Three charges: a lower bound from the local energy, built term by term

Particles 1, 2 and 3 move with masses 1, 1 and 0.5 and charges −1, −1 and 2, and their centre of mass is at rest. The distances of 1 and 2 from 3 are a and b, and from each other u. Throughout, ∇² stands for Σ∇ᵢ²/mᵢ and ∇f·∇g for Σ∇ᵢf·∇ᵢg/mᵢ, summed over the moving particles. E is the ground-state energy. In units with ħ = 1, in which the Coulomb energy of unit charges at unit distance is 1,
  H = −∇²/2 + V, with V = −2/a − 2/b + 1/u.
A large variational calculation gives E ≈ −1.00754 (computed), and the continuum starts at −2/3. The task is to prove a lower bound without a basis set.

Use Hylleraas's coordinates s = a + b, t = a − b and u. Let p = ab, and let c = (a² + b² − u²)/(2ab) be the cosine of the angle at 3. So V = 1/u − 2s/p, and the configurations are |t| ≤ u ≤ s. The lowest state is unique and has no nodes, so it is a function of s, t and u that is even in t. With Δ = ∇²,
  |∇s|² = 6 + 4c, |∇t|² = 6 − 4c, |∇u|² = 2, ∇s·∇t = 0, ∇s·∇u = s(1 − c)/u, ∇t·∇u = t(1 + c)/u, Δs = 6s/p, Δt = −6t/p, Δu = 4/u.

The local energy of φ = exp(−S) is
  W = Hφ/φ = V + ΔS/2 − |∇S|²/2.
For any state ψ of this form, integration by parts gives ⟨ψ|H − W|ψ⟩ = ∫|∇ψ − ψ∇φ/φ|²/2 ≥ 0, so E ≥ inf W (Barta's inequality). Here S must be finite inside the region. It may have cusps, but no kink across a surface, which would add a delta function to W. W is concave in the coefficients of S, so optimizing them is a convex problem with one constraint for each configuration, and only a few constraints are active. Adding a multiple of f to S changes W at the rate Δf/2 − ∇S·∇f. It can raise the best bound by at most its coefficient times the sum of these rates, weighted by the active constraints' Lagrange multipliers. Limits are for ε → 0⁺. Where W diverges, the constraint is that its leading coefficient is not negative, and the rates are those of that coefficient. The rates use the printed coefficients. Multipliers and optimized values are only computed. The multipliers add up to 1, apart from those where W diverges, and negligible ones are left out. “Proved” means that W ≥ the bound, with its denominators cleared, was verified rigorously for all configurations by Bernstein subdivision. Proved bounds are rounded down, and the gaps and their percentages come from the bounds and E as printed.

Start with S = αs + βu, for which
  W = (2β + 1)/u − 3α² − β² − αβs(1 − c)/u + (3α − 2)s/p − 2α²c.
With β = 0 and α = 0.67, E ≥ −2.25 is proved, which leaves a gap of 1.2 to the computed E.
At the optimum, the active constraints are:
  (1) s = 2/ε, t = 1/ε, u = 1/ε (both far away, in line on the same side of 3): W → −5α² − β², multiplier 1
  (2) s = 5 + ε, t = 5, u = 5 (particle 2 at 3, in line on the same side of 3): εW → 6α − 4, multiplier 1.1

Each new term comes from a scan of simple ones, with constants sized from the variational wave function. Every candidate in turn is added, with all the coefficients roughly optimized, and one is picked by how much of the gap it closes, with a penalty for a long Δf. The other candidates shown are sampled afterwards, favouring those that gain, but leaving out any that beat it or nearly tie. Pairs of the candidates shown are tried too, though some may be skipped. A pair is kept only if it looks clearly better than those tried that include the term picked and have no tiny coefficient. The search also tries dropping a term that it added earlier, or changing any constant in it. These tries are reported only when they are adopted.

Round 1. About 100 candidates are tried for a term γf, including these:
  f = t⁴/s³, Δf = 24t²(3 − 2c)/s³ + 24t⁴(3 + 2c)/s⁵ − 42t⁴/(s³p).
  f = u², Δf = 12. It makes ε²W → −4γ² at s = 1/ε, t = 0, u = 1/ε, so γ = 0.
  f = t²/(20 + s)³, Δf = 4(3 − 2c)/(20 + s)³ − 12t²/(p(20 + s)³) − 18st²/(p(20 + s)⁴) + 24t²(3 + 2c)/(20 + s)⁵.
  f = t²/(s + u), Δf = 4(3 − 2c)/(s + u) − 12t²/(p(s + u)) − 4t²(2 + c)/(u(s + u)²) − 6st²/(p(s + u)²) + 4st²(1 − c)/(u(s + u)³) + 8t²(2 + c)/(s + u)³.
  f = a²/(10 + a) + b²/(10 + b), Δf = 18/(10 + a) − 18a/(10 + a)² + 6a²/(10 + a)³ + 18/(10 + b) − 18b/(10 + b)² + 6b²/(10 + b)³.
  f = ln(100 + s² + t²), Δf = 32(225 + s² + t² + u²)/(100 + s² + t²)².
With all the coefficients optimized again:
  f | rates at (1), (2) | weighted sum | best γ | bound
  t⁴/s³ | 1.3, −42 | −45 | −0.0088 | −2.07
  t²/(20 + s)³ | 0, −0.0050 | −0.0055 | no gain (meaning under about 1% of what is left to gain)
  t²/(s + u) | 0.74, −7.5 | −7.5 | −0.089 | −1.78
  a²/(10 + a) + b²/(10 + b) | −6.7, 0 | −6.7 | −0.90 | −1.38
  ln(100 + s² + t²) | 0, 0 | 0 | no gain
Keep a²/(10 + a) + b²/(10 + b), so that S = αs + βu + γ(a²/(10 + a) + b²/(10 + b)).
With γ = −0.9, β = 0.3 and α = 0.8, E ≥ −1.4 is proved, which leaves a gap of 0.39.
At the optimum, the active constraints are:
  (1) s = 3.88, t = 2.28, u = 2.61 (48° apart as seen from 3): multiplier 0.98
  (2) s = 311.7, t = 310, u = 311.7 (in line on opposite sides of 3): multiplier 0.02

Round 2. About 100 candidates are tried for a term δf, including these:
  f = u²/(2 + s), Δf = 12/(2 + s) + 4s(c − 1)/(2 + s)² − 6su²/(p(2 + s)²) + 4u²(3 + 2c)/(2 + s)³.
  f = t²/u, Δf = −4t²(1 + c)/u³ + 12/u − 12t²/(up) − 8c/u.
  f = u²/(5 + s), Δf = 12/(5 + s) + 4s(c − 1)/(5 + s)² − 6su²/(p(5 + s)²) + 4u²(3 + 2c)/(5 + s)³.
  f = t²/(10 + t²), Δf = 4(3 − 2c)/(10 + t²) − 12t²/(p(10 + t²)) + 20t²(2c − 3)/(10 + t²)² + 12t⁴/(p(10 + t²)²) + 16t⁴(3 − 2c)/(10 + t²)³.
With all the coefficients optimized again:
  f | rates at (1), (2) | weighted sum | best δ | bound
  u²/(2 + s) | 0.67, −4.6 | 0.56 | 0.036 | −1.37
  t²/u | −4.1, 1.8 | −4.0 | −0.057 | −1.19
  u²/(5 + s) | 0.34, −4.6 | 0.24 | no gain
  t²/(10 + t²) | −0.61, 0.00000017 | −0.60 | −0.20 | −1.33
Keep t²/u, so that S = αs + βu + γ(a²/(10 + a) + b²/(10 + b)) + δt²/u.
With δ = −0.057, γ = −0.25, β = 0.2 and α = 0.6, E ≥ −1.198 is proved, which leaves a gap of 0.19.
At the optimum, the active constraints are:
  (1) s = 4.26, t = 1.96, u = 2.83 (65° apart as seen from 3): multiplier 1
  (2) s = ε, t = 0, u = ε (both at 3, in line on opposite sides of 3): εW → 12α + 2β + 10δ − 7, multiplier 0.052

Round 3. About 100 candidates are tried for a term ηf, including these:
  f = u³/(2 + s)³, Δf = 24u/(2 + s)³ + 18su(c − 1)/(2 + s)⁴ − 18su³/(p(2 + s)⁴) + 24u³(3 + 2c)/(2 + s)⁵.
  f = ln(3 + s + u), Δf = 4/(u(3 + s + u)) + 6s/(p(3 + s + u)) − 4(2 + c)/(3 + s + u)² + 2s(c − 1)/(u(3 + s + u)²).
  f = u³/s², Δf = 12u(1 + c)/s² + 12u³(3 + 2c)/s⁴ − 12u³/(s²p).
  f = u²/(s + u), Δf = 4(3s³ − st² − 2su² − 2t²u − 4u³)/((s + u)²(s² − t²)).
With all the coefficients optimized again:
  f | rates at (1), (2) | weighted sum | best η | bound
  u³/(2 + s)³ | 0.15, 0 | 0.15 | 0.29 | −1.154
  ln(3 + s + u) | −0.13, 4.7 | 0.11 | 0.082 | −1.191
  u³/s² | 2.2, −18 | 1.3 | 0.028 | −1.167
  u²/(s + u) | 0.25, −1.5 | 0.17 | 0.54 | −1.121
Keep u²/(s + u), so that S = αs + βu + γ(a²/(10 + a) + b²/(10 + b)) + δt²/u + ηu²/(s + u).
With η = 0.54, δ = −0.04, γ = −0.4, β = −0.15 and α = 0.731, E ≥ −1.124 is proved, which leaves a gap of 0.12.
At the optimum, the active constraints are:
  (1) s = 4.61, t = 1.48, u = 2.54 (56° apart as seen from 3): multiplier 0.85
  (2) s = 2.17, t = 1.45, u = 2.17 (in line on opposite sides of 3): multiplier 0.15

Round 4. About 100 candidates are tried for a term ζf, including these:
  f = u³/s².
  f = t²/(s + u).
  f = t²u/(2 + s)², Δf = 4t²(2 + c)/(u(2 + s)²) + 4u(3 − 2c)/(2 + s)² − 12t²u/(p(2 + s)²) + 4st²(c − 1)/(u(2 + s)³) − 12st²u/(p(2 + s)³) + 12t²u(3 + 2c)/(2 + s)⁴.
  f = ln(50 + u²), Δf = 12/(50 + u²) − 8u²/(50 + u²)².
With all the coefficients optimized again:
  f | rates at (1), (2) | weighted sum | best ζ | bound
  u³/s² | 1.9, −19 | −1.2 | −0.019 | −1.109
  t²/(s + u) | 0.28, −2.2 | −0.092 | no gain
  t²u/(2 + s)² | 0.27, −2.0 | −0.071 | no gain
  ln(50 + u²) | 0.034, −0.023 | 0.025 | 1.4 | −1.098
Keep ln(50 + u²), so that S = αs + βu + γ(a²/(10 + a) + b²/(10 + b)) + δt²/u + ηu²/(s + u) + ζ ln(50 + u²).
With ζ = 1.4, η = 0.5, δ = −0.04, γ = −0.44, β = −0.3 and α = 0.732, E ≥ −1.101 is proved, which leaves a gap of 0.093.
At the optimum, the active constraints are:
  (1) s = 4.22, t = 0.03, u = 1.95 (55° apart as seen from 3): multiplier 0.59
  (2) s = 6.28, t = 4.86, u = 5.66 (94° apart as seen from 3): multiplier 0.41
  (3) s = ε, t = 0, u = ε (both at 3, in line on opposite sides of 3): εW → 12α + 2β + 10δ − 3η/2 − 7, multiplier 0.024

Round 5. About 90 candidates are tried for a term κf, including these:
  f = t²/(10 + u)², Δf = 4(3 − 2c)/(10 + u)² − 12t²/(p(10 + u)²) − 8t²(2 + c)/(u(10 + u)³) + 12t²/(10 + u)⁴.
  f = ln(10 + s²), Δf = 4(3 + 2c)/(10 + s²) + 12s²/(p(10 + s²)) − 8s²(3 + 2c)/(10 + s²)².
  f = u³/s².
  f = u²/s, Δf = 4(2 + c)/s + 4u²(3 + 2c)/s³ − 6u²/(sp).
  f = t²/(s + u).
  f = u/(2 + s), Δf = 4/(u(2 + s)) + 2s(c − 1)/(u(2 + s)²) − 6su/(p(2 + s)²) + 4u(3 + 2c)/(2 + s)³.
With all the coefficients optimized again:
  f | rates at (1), (2), (3) | weighted sum | best κ | bound
  t²/(10 + u)² | 0.026, −0.082, 0 | −0.018 | −0.72 | −1.089
  ln(10 + s²) | −0.60, 0.38, 0 | −0.20 | −0.21 | −1.069
  u³/s² | 1.55, −2.17, −18 | −0.41 | −0.015 | −1.094
  u²/s | 1.4, −1.8, −8 | −0.10 | −0.056 | −1.093
  t²/(s + u) | 0.60, −1.9, 5 | −0.31 | −0.016 | −1.095
  u/(2 + s) | 0.19, −0.18, 1 | 0.062 | 0.59 | −1.088
Keep ln(10 + s²), so that S = αs + βu + γ(a²/(10 + a) + b²/(10 + b)) + δt²/u + ηu²/(s + u) + ζ ln(50 + u²) + κ ln(10 + s²).
With κ = −0.2, ζ = 2, η = 0.47, δ = −0.05, γ = −0.37, β = −0.35 and α = 0.762, E ≥ −1.071 is proved, which leaves a gap of 0.063.
At the optimum, the active constraints are:
  (1) s = 3.48, t = 0, u = 1.62 (55° apart as seen from 3): multiplier 0.465
  (2) s = 8.19, t = 5.33, u = 6.15 (59° apart as seen from 3): multiplier 0.36
  (3) s = 3.85, t = 2.93, u = 3.85 (in line on opposite sides of 3): multiplier 0.17
  (4) s = 1.4, t = 0, u = 1.4 (in line on opposite sides of 3): multiplier 0.005
Constraint (4) lies on s = u, t = 0, where
  W = (24α + 4β + 20δ − 3η − 14)/(2u) + 18γ/(10 + 0.5u) − 9γu/(10 + 0.5u)² + 3γu²/(2(10 + 0.5u)³) + 26κ/(10 + u²) − 4κu²/(10 + u²)² + 6ζ/(50 + u²) − 4ζu²/(50 + u²)² − (α + β + 0.5η + γu/(10 + 0.5u) − 0.25γu²/(10 + 0.5u)² + 2κu/(10 + u²) + 2ζu/(50 + u²))².

Round 6. About 60 candidates are tried for a term νf, including these:
  f = t²/(3 + u), Δf = 4(3 − 2c)/(3 + u) − 12t²/(p(3 + u)) − 4t²(2 + c)/(u(3 + u)²) + 4t²/(3 + u)³.
  f = s²/(20 + s), Δf = 4(3 + 2c)/(20 + s) + 12s²/(p(20 + s)) − 8s(3 + 2c)/(20 + s)² − 6s³/(p(20 + s)²) + 4s²(3 + 2c)/(20 + s)³.
  f = ln(100 + s²), Δf = 4(3 + 2c)/(100 + s²) + 12s²/(p(100 + s²)) − 8s²(3 + 2c)/(100 + s²)².
  f = ln(30 + s²), Δf = 4(3 + 2c)/(30 + s²) + 12s²/(p(30 + s²)) − 8s²(3 + 2c)/(30 + s²)².
  f = u². It makes ε²W → −4ν² at s = 1/ε, t = 0, u = 1/ε, so ν = 0.
  f = t²/(10 + s²), Δf = 4(3 − 2c)/(10 + s²) − 12t²/(p(10 + s²)) − 4t²(3 + 2c)/(10 + s²)² − 12s²t²/(p(10 + s²)²) + 16s²t²(3 + 2c)/(10 + s²)³.
  f = ln(10 + s² + t²), Δf = 16(45 + 2s² + 2t² + 2u²)/(10 + s² + t²)².
With all the coefficients optimized again:
  f | rates at (1), (2), (3), (4) | weighted sum | best ν | bound
  t²/(3 + u) | 0.81, −1.2, −1.9, 2.3 | −0.37 | −0.098 | −1.046
  s²/(20 + s) | −0.052, −0.57, 1.8, 1.0 | 0.082 | 0.20 | −1.060
  ln(100 + s²) | −0.012, −0.13, 0.41, 0.22 | 0.018 | 0.84 | −1.063
  ln(30 + s²) | −0.10, −0.27, 1.0, 0.69 | 0.030 | 0.37 | −1.064
  t²/(10 + s²) | 0.17, 0.067, −1.2, 0.84 | −0.097 | −0.043 | −1.066
  ln(10 + s² + t²) | −0.22, −0.37, 0.77, 2.6 | −0.092 | −0.069 | −1.065
Keep t²/(3 + u), so that S = αs + βu + γ(a²/(10 + a) + b²/(10 + b)) + δt²/u + ηu²/(s + u) + ζ ln(50 + u²) + κ ln(10 + s²) + νt²/(3 + u).
With ν = −0.1, κ = −0.25, ζ = 2.3, η = 0.46, δ = −0.005, γ = −0.37, β = −0.376 and α = 0.772, E ≥ −1.048 is proved, which leaves a gap of 0.040.

In all, S = 0.772s − 0.376u − 0.37(a²/(10 + a) + b²/(10 + b)) − 0.005t²/u + 0.46u²/(s + u) + 2.3 ln(50 + u²) − 0.25 ln(10 + s²) − 0.1t²/(3 + u)
gives E ≥ −1.048. The gap is 3.3% of the first one, and 12% of the binding energy. Optimized, all the terms give −1.046, and leaving out one that was added earlier would give:
  without a²/(10 + a) + b²/(10 + b): −1.64
  without t²/u: −1.047
  without u²/(s + u): −1.133
  without ln(50 + u²): −1.101
  without ln(10 + s²): −1.087